Bounds on BH₃⁶⁺ (line, R = 0.8 bohr) carried over from other molecules

Two electrons move in the continuum around fixed nuclei: H(1), B, H(2) and H(3) lie on a line in that order, with spacing R, where R = 0.8. In atomic units Ĥ = h₁ + h₂ + 1/r₁₂, with h = −∇²/2 − 1/r_H(1) − 5/r_B − 1/r_H(2) − 1/r_H(3). Energies omit the nuclear repulsion, 1/0.8 + 2·5/0.8 + 1/1.6 + 5/1.6 + 1/2.4 ≈ 17.917. The point group is C∞v, of whose rotations about the z axis only multiples of 45° are used to sort the states. How well do certified results for other charges and sizes bound the energy E of its lowest singlet and triplet, with no new integral?

Bounds are rounded outwards (lower ones down, upper ones up), with L/κ and its weighted sum rounded down and the cost of missing charge up. Percentages come from the printed numbers.

Let another molecule have the certified lower bound L, and fit on some of these centres when enlarged κ times. Scaling gives κT − ΣZ/r + 1/r₁₂ ≥ L/κ with its charges Z, where T is the kinetic energy. From a library of solved molecules of comparable charge and size, a linear program picks some, with weights w that use no more repulsion than Ĥ has (Σw ≤ 1), and leave a share t = 1 − Σwκ ≥ 0 of T. If charges totalling z are missing once w is rounded down, they and tT are bounded like a hydrogenic atom, which costs z²/t for singlets and 5z²/(8t) for triplets. Then E is at least Σ wL/κ less that cost. Each row names a molecule, its charges and the centres that it is put on, and κ is the first two centres' distance here over that in the molecule (rounded up if irrational). The linear program is run with molecules of up to two, three and then four centres, and a run is left out if it closes under a tenth of the remaining gap to the direct upper bound below.

singlets of diatomics | L | κ | Z at H(1) | Z at B | Z at H(2) | Z at H(3) | L/κ | w
BeLi⁵⁺ (4, 3) on B, H(3) | −16.677 | 1.6/2 = 0.8 | 0 | 4 | 0 | 3 | −20.847 | 1/3
BHe⁵⁺ (5, 2) on B, H(1) | −27.147 | 0.8/0.8 = 1 | 2 | 5 | 0 | 0 | −27.147 | 1/9
BLi⁶⁺ (5, 3) on B, H(1) | −29.883 | 0.8/0.8 = 1 | 3 | 5 | 0 | 0 | −29.883 | 1/9
BLi⁶⁺ (5, 3) on B, H(2) | −29.883 | 0.8/0.8 = 1 | 0 | 5 | 3 | 0 | −29.883 | 1/3
OBe¹⁰⁺ (8, 4) on B, H(1) | −75.630 | 0.8/0.5 = 1.6 | 4 | 8 | 0 | 0 | −47.269 | 1/9
weighted sum |  | 1 | 1 | 5 | 1 | 1 | −28.4988 | 1

No charge is missing, so E ≥ −28.4988.

singlets of up to three centres | L | κ | Z at H(1) | Z at B | Z at H(2) | Z at H(3) | L/κ | w
BLiH⁷⁺ (1, 5, 3) on H(1), B, H(3) | −28.285 | 0.8/0.8 = 1 | 1 | 5 | 0 | 3 | −28.285 | 1/3
BHe₂⁷⁺ (2, 5, 2) on H(1), B, H(2) | −32.081 | 0.8/0.8 = 1 | 2 | 5 | 2 | 0 | −32.081 | 1/3
BH⁴⁺ (5, 1) on B, H(2) | −24.552 | 0.8/0.8 = 1 | 0 | 5 | 1 | 0 | −24.552 | 1/3
weighted sum |  | 1 | 1 | 5 | 1 | 1 | −28.3060 | 1

No charge is missing, so E ≥ −28.3060. From above, the library's best singlet trial function for this shape, that of LiH₃⁴⁺ (1, 3, 1, 1) on H(1), B, H(2), H(3), with κ = 8/15, has T ≤ 7.257, 1/r₁₂ ≤ 1.560 and Σ1/r ≥ 1.336 at H(1), 5.356 at B, 1.364 at H(2) and 0.673 at H(3), so E ≤ 7.257/(8/15)² + (1.560 − 1.336 − 5·5.356 − 1.364 − 0.673)/(8/15) ≤ −28.098.

triplets of diatomics | L | κ | Z at H(1) | Z at B | Z at H(2) | Z at H(3) | L/κ | w
LiHe³⁺ (3, 2) on B, H(1) | −9.062 | 0.8/1.5 = 8/15 | 2 | 3 | 0 | 0 | −16.992 | 1/18
BeHe⁴⁺ (4, 2) on B, H(3) | −12.552 | 1.6/2 = 0.8 | 0 | 4 | 0 | 2 | −15.690 | 7/54
BeLi⁵⁺ (4, 3) on B, H(1) | −19.152 | 0.8/0.8 = 1 | 3 | 4 | 0 | 0 | −19.152 | 7/54
BLi⁶⁺ (5, 3) on B, H(1) | −25.071 | 0.8/0.8 = 1 | 3 | 5 | 0 | 0 | −25.071 | 1/6
BLi⁶⁺ (5, 3) on B, H(2) | −25.071 | 0.8/0.8 = 1 | 0 | 5 | 3 | 0 | −25.071 | 1/3
NBe⁹⁺ (7, 4) on B, H(3) | −40.643 | 1.6/1.25 = 1.28 | 0 | 7 | 0 | 4 | −31.753 | 5/27
weighted sum |  | 1 | 1 | 5 | 1 | 1 | −23.8763 | 1

No charge is missing, so E ≥ −23.8763.

triplets of up to three centres | L | κ | Z at H(1) | Z at B | Z at H(2) | Z at H(3) | L/κ | w
BeHeH⁵⁺ (1, 4, 2) on H(1), B, H(3) | −13.931 | 0.8/1 = 0.8 | 1 | 4 | 0 | 2 | −17.414 | 0.163
CHeH⁷⁺ (1, 6, 2) on H(1), B, H(3) | −26.680 | 0.8/0.8 = 1 | 1 | 6 | 0 | 2 | −26.680 | 0.169
LiH₂³⁺ (1, 3, 1) on H(1), B, H(2) | −8.253 | 0.8/1.25 = 0.64 | 1 | 3 | 1 | 0 | −12.896 | 0.112
BHe₂⁷⁺ (2, 5, 2) on H(1), B, H(2) | −25.249 | 0.8/0.8 = 1 | 2 | 5 | 2 | 0 | −25.249 | 0.276
BHe₂⁷⁺ (5, 2, 2) on B, H(2), H(3) | −24.680 | 0.8/0.8 = 1 | 0 | 5 | 2 | 2 | −24.680 | 0.056
CH₂⁶⁺ (6, 1, 1) on B, H(2), H(3) | −27.125 | 0.8/0.6 = 4/3 | 0 | 6 | 1 | 1 | −20.344 | 0.22
weighted sum |  | 74731/75000 | 0.996 | 4.982 | 0.996 | 0.996 | −21.6183 | 0.996

With z = 0.004 + 0.018 + 0.004 + 0.004 and t = 269/75000, E ≥ −21.6183 − 0.1569 = −21.7752.

triplets of up to four centres | L | κ | Z at H(1) | Z at B | Z at H(2) | Z at H(3) | L/κ | w
CH₂⁶⁺ (1, 6, 1) on H(1), B, H(2) | −27.735 | 0.8/0.6 = 4/3 | 1 | 6 | 1 | 0 | −20.802 | 0.087
CH₂⁶⁺ (6, 1, 1) on B, H(2), H(3) | −27.125 | 0.8/0.6 = 4/3 | 0 | 6 | 1 | 1 | −20.344 | 0.087
LiH₃⁴⁺ (1, 3, 1, 1) on H(1), B, H(2), H(3) | −8.716 | 0.8/1.5 = 8/15 | 1 | 3 | 1 | 1 | −16.343 | 0.738
LiHe₂H⁶⁺ (2, 3, 1, 2) on H(1), B, H(2), H(3) | −12.168 | 0.8/1.25 = 0.64 | 2 | 3 | 1 | 2 | −19.013 | 0.087
weighted sum |  | 0.68128 | 0.999 | 3.519 | 0.999 | 0.999 | −17.2950 | 0.999

With z = 0.001 + 1.481 + 0.001 + 0.001 and t = 0.31872, E ≥ −17.2950 − 4.3186 = −21.6136. From above, the library's best triplet trial function for this shape, that of LiH₃⁴⁺ (1, 3, 1, 1) on H(1), B, H(2), H(3), with κ = 8/15, has T ≤ 5.665, 1/r₁₂ ≤ 0.599 and Σ1/r ≥ 1.080 at H(1), 3.640 at B, 1.947 at H(2) and 1.029 at H(3), so E ≤ 5.665/(8/15)² + (0.599 − 1.080 − 5·3.640 − 1.947 − 1.029)/(8/15) ≤ −20.690.

Solving this system directly shows the losses. In brackets is each bound's distance from the direct upper bound, relative to the ionization energy (the ion's ground energy, from a separate trial function, less this level's upper bound: −15.628 + 28.287 = 12.659 for ¹Σ⁺, −15.628 + 21.159 = 5.531 for ³Σ⁺):

spin | direct enclosure | direct, without electron repulsion | carried lower bounds | carried upper bound
singlet | [−28.2873103, −28.2872449] | −31.266 (24%) | −28.4988 (1.7%), −28.3060 (0.15%) | −28.098 (1.5%)
triplet | [−21.16038, −21.15904] | −22.320 (21%) | −23.8763 (49%), −21.7752 (11%), −21.6136 (8.2%) | −20.690 (8.5%)

The carried bounds alone put the triplet at least 6.4844 above the singlet.